Density-matrix bounds for H₃SiAlH as the Al–Si bond stretches, (5e, 6o)

The model geometry is Cs, with these bond lengths in Å: Al–Si 2.48; Al–H1 1.61; Si–H2 1.50; Si–H3, Si–H4 1.50. Angles: H2–Si–Al 116°, H3–Si–Al 109°, H1–Al–Si 121°. Dihedrals: H3–Si–Al–H1 122°, H2–Si–Al–H1 0°. From there Al–Si is set to r = 2.48, 3, 3.6, 4.2, 5 and 6.2 Å, the pieces moving rigidly. At each point H is the Coulomb Hamiltonian of 5 electrons in the 6 natural orbitals of a ²A′ CASSCF/cc-pVDZ solution, with 13 inner orbitals (10 a′, 3 a″) kept full. This finite model is defined by its integrals in double precision, and its lower bounds say nothing about the continuum.

Orbitals at 2.48 Å (Cs labels; main atomic weights; outer means beyond the valence shells):
1 (a′): σ(Si–H2); H2 1s 53%, Si 3p 32%
2 (a′): σ(Al–Si); Si 3p 40%, Al 3s 24%, Al 3p 21%
3 (a′): on Al; Al 3p 64%, Al 3s 27%
4 (a′): σ*(Si–H2); H2 1s 35%, Si 3p 25%, Si 3s 23%
5 (a″): partly outer
6 (a′): σ*(Al–Si); Si 3p 33%, Al 3p 26%, non-valence 20%

E(r) is H's lowest doublet eigenvalue, in millihartree (mEh) from −533.126 hartree. The correlation energy will mean its depth below Φ, the high-spin determinant of these orbitals with most weight in that state. How do the lower bounds hold up along this path, and what do they prove about its shape?

Energy bounds are rounded outwards (lower ones down, upper ones up). The gaps and percentages that follow come from the printed numbers, and are rounded up where marked ≤.

⟨H⟩ is linear in the one- and two-electron density matrices (the moments), so its minimum under conditions that every state obeys is a lower bound, here certified in interval arithmetic. The minimizing moments are called the optimum. With annihilators a, occupations n = a†a and their total N, ⟨B†B⟩ ≥ 0 for any linear combination B of monomials aa (D), a†a† (Q) or a†a (G). For aaa (T1) or a†aa (T2), the three-electron terms cancel in ⟨B†B + BB†⟩ ≥ 0. With S_z = S = 1/2, the sum rules are ⟨X(N↑ − 3)⟩ = ⟨X(N↓ − 2)⟩ = ⟨XS₊⟩ = 0 for X = 1 or a†a.

Full CI gives the trial state Ψ (²A′), which is numerically exact, so the gaps below are the lower bounds' own slack.
r | natural occupations | weight of Φ | correlation energy | E ≤
2.48 Å | 1.98 1.97 1.00 0.02 0.02 0.01 | 0.97 | 29.6 | −29.202
3 Å | 1.98 1.93 0.99 0.05 0.03 0.02 | 0.94 | 38.2 | −13.794
3.6 Å | 1.98 1.87 0.99 0.08 0.06 0.02 | 0.90 | 50.2 | 5.218
4.2 Å | 1.98 1.87 1.00 0.07 0.06 0.02 | 0.92 | 45.4 | 6.491
5 Å | 1.98 1.87 1.00 0.07 0.06 0.02 | 0.92 | 45.2 | 5.603
6.2 Å | 1.98 1.87 1.00 0.07 0.07 0.02 | 0.92 | 45.2 | 5.448

Lower bounds, with each gap as a share of the correlation energy:
r | DQ | DQG | DQG+T1 | DQG+T1+T2
2.48 Å | −48.96 (67%) | −29.898 (2.4%) | −29.295 (0.31%) | −29.204 (≤ 0.0068%)
3 Å | −37.6 (62%) | −14.544 (2.0%) | −13.898 (0.27%) | −13.797 (0.0079%)
3.6 Å | −38.4 (87%) | 4.802 (0.83%) | 5.142 (0.15%) | 5.215 (0.0060%)
4.2 Å | −77.5 (185%) | 6.340 (0.33%) | 6.462 (0.064%) | 6.490 (≤ 0.0023%)
5 Å | −132.8 (306%) | 5.562 (0.091%) | 5.590 (0.029%) | 5.602 (≤ 0.0023%)
6.2 Å | −195 (443%) | 5.436 (0.027%) | 5.443 (0.011%) | 5.447 (≤ 0.0023%)
mean seconds | 0.1 | 0.3 | 0.4 | 3.0

Next is the DQG optimum, uncertified. An eigenvalue is the least value of a condition's mean square over B with coefficients of norm 1 (– if above −10⁻⁵).
r | DQG gap | largest difference from Ψ's occupations | T1 eigenvalue | T2 eigenvalue | gap closed by T1
2.48 Å | 0.696 | 0.0012 | −0.0012 | −0.0022 | 87%
3 Å | 0.750 | 0.0021 | −0.0027 | −0.0045 | 86%
3.6 Å | 0.416 | 0.0009 | −0.0019 | −0.0070 | 82%
4.2 Å | 0.151 | 0.0003 | −0.0030 | −0.0083 | 81%
5 Å | 0.041 | 0.0001 | −0.0074 | −0.015 | 68%
6.2 Å | 0.012 | < 0.0001 | −0.0094 | −0.017 | 58%

At 2.48 Å, Ψ has the leading weights |221000⟩ 0.972, |201020⟩ 0.0086, |021200⟩ 0.0071 (digits are occupations of that point's natural orbitals, in order). The DQG optimum violates T1, for example on orbitals 1 [σ(Si–H2)], 4 [σ*(Si–H2)] and 6 [σ*(Al–Si)]. For B = a₆↑a₄↑a₁↓ (braces are anticommutators), {B†, B} = n₁↓n₄↑n₆↑ + (1−n₁↓)(1−n₄↑)(1−n₆↑) = 1 − n₁↓ − n₄↑ − n₆↑ + n₁↓n₄↑ + n₁↓n₆↑ + n₄↑n₆↑ has the mean 0.00027 in Ψ, but −0.00016 in that optimum. Alone, this inequality gains next to nothing.

That optimum also violates T2, for example on orbitals 4 [σ*(Si–H2)] and 5 [partly outer]. For B = a†₅↓a₅↑a₄↓, {B†, B} = n₄↓n₅↑(1−n₅↓) + (1−n₄↓)(1−n₅↑)n₅↓ = n₅↓ + n₄↓n₅↑ − n₄↓n₅↓ − n₅↑n₅↓ has the rounded mean 0.0000 in Ψ, but −0.0003 in that optimum. Alone, this inequality gains next to nothing.

At 3 Å, where the DQG gap is largest in mEh, Ψ has the leading weights |221000⟩ 0.943, |211100⟩ 0.017, |201200⟩ 0.010. The DQG optimum violates T1, for example on orbitals 2 [σ(Al–Si)], 4 [σ*(Al–Si)], 5 [Al 3p] and 6 [σ*(Si–H2)]. Take B₁ = a₆↑a₅↓a₂↑ and B₂ = a₅↓a₄↑a₂↑.
rounded mean of | Ψ | DQG
{B₁†, B₁} = n₂↑n₅↓n₆↑ + (1−n₂↑)(1−n₅↓)(1−n₆↑) = 1 − n₂↑ − n₅↓ − n₆↑ + n₂↑n₅↓ + n₂↑n₆↑ + n₅↓n₆↑ | 0.0161 | 0.0149
{B₂†, B₂} = n₂↑n₄↑n₅↓ + (1−n₂↑)(1−n₄↑)(1−n₅↓) | 0.0007 | 0.0000
{B₁†, B₂} = −[n₂↑n₅↓ − (1−n₂↑)(1−n₅↓)]a†₆↑a₄↑ = (1 − n₂↑ − n₅↓)a†₆↑a₄↑ | −0.0027 | −0.0034
In the last column B₂ has a mean square of about zero, which by Cauchy–Schwarz leaves no room for such a cross term. For B = B₁ + 3B₂, ⟨B†B + BB†⟩ = 0.0149 + 9×0.0000 − 6×0.0034 = −0.0055, against 0.0062 in Ψ. Alone, this 2×2 block gives E ≥ −14.522, closing 2.9% of the gap.

That optimum also violates T2, for example on orbitals 2 [σ(Al–Si)], 3 [mixed] and 5 [Al 3p]. Take B₁ = a†₅↓a₃↑a₂↑ and B₂ = a†₂↓a₅↑a₃↑.
rounded mean of | Ψ | DQG
{B₁†, B₁} = n₂↑n₃↑(1−n₅↓) + (1−n₂↑)(1−n₃↑)n₅↓ = n₅↓ + n₂↑n₃↑ − n₂↑n₅↓ − n₃↑n₅↓ | 0.9565 | 0.9586
{B₂†, B₂} = (1−n₂↓)n₃↑n₅↑ + n₂↓(1−n₃↑)(1−n₅↑) | 0.0067 | 0.0053
{B₁†, B₂} = [n₃↑ + (1−n₃↑)]a†₂↑a†₂↓a₅↓a₅↑ = a†₂↑a†₂↓a₅↓a₅↑ | −0.0762 | −0.0800
In the last column the cross term's size exceeds the Cauchy–Schwarz limit √(0.9586×0.0053) = 0.0713. For B = B₁ + 10B₂, ⟨B†B + BB†⟩ = 0.9586 + 100×0.0053 − 20×0.0800 = −0.1114, against 0.1025 in Ψ. Alone, this 2×2 block gives E ≥ −14.526, closing 2.4% of the gap.

One point's lower bound and another's upper bound enclose E(6.2 Å) − E(2.48 Å), which the trial energies put at 34.65.
conditions | at least | at most | width over that
DQG | 5.436 − (−29.202) = 34.638 | 5.448 − (−29.898) = 35.346 | 2.0%
DQG+T1 | 5.443 − (−29.202) = 34.645 | 5.448 − (−29.295) = 34.743 | 0.28%
DQG+T1+T2 | 5.447 − (−29.202) = 34.649 | 5.448 − (−29.204) = 34.652 | 0.0087%
DQG proves that 2.48 Å is the lowest of these points in this orbital space, whereas DQ cannot rule out 3 Å, 3.6 Å, 4.2 Å, 5 Å or 6.2 Å.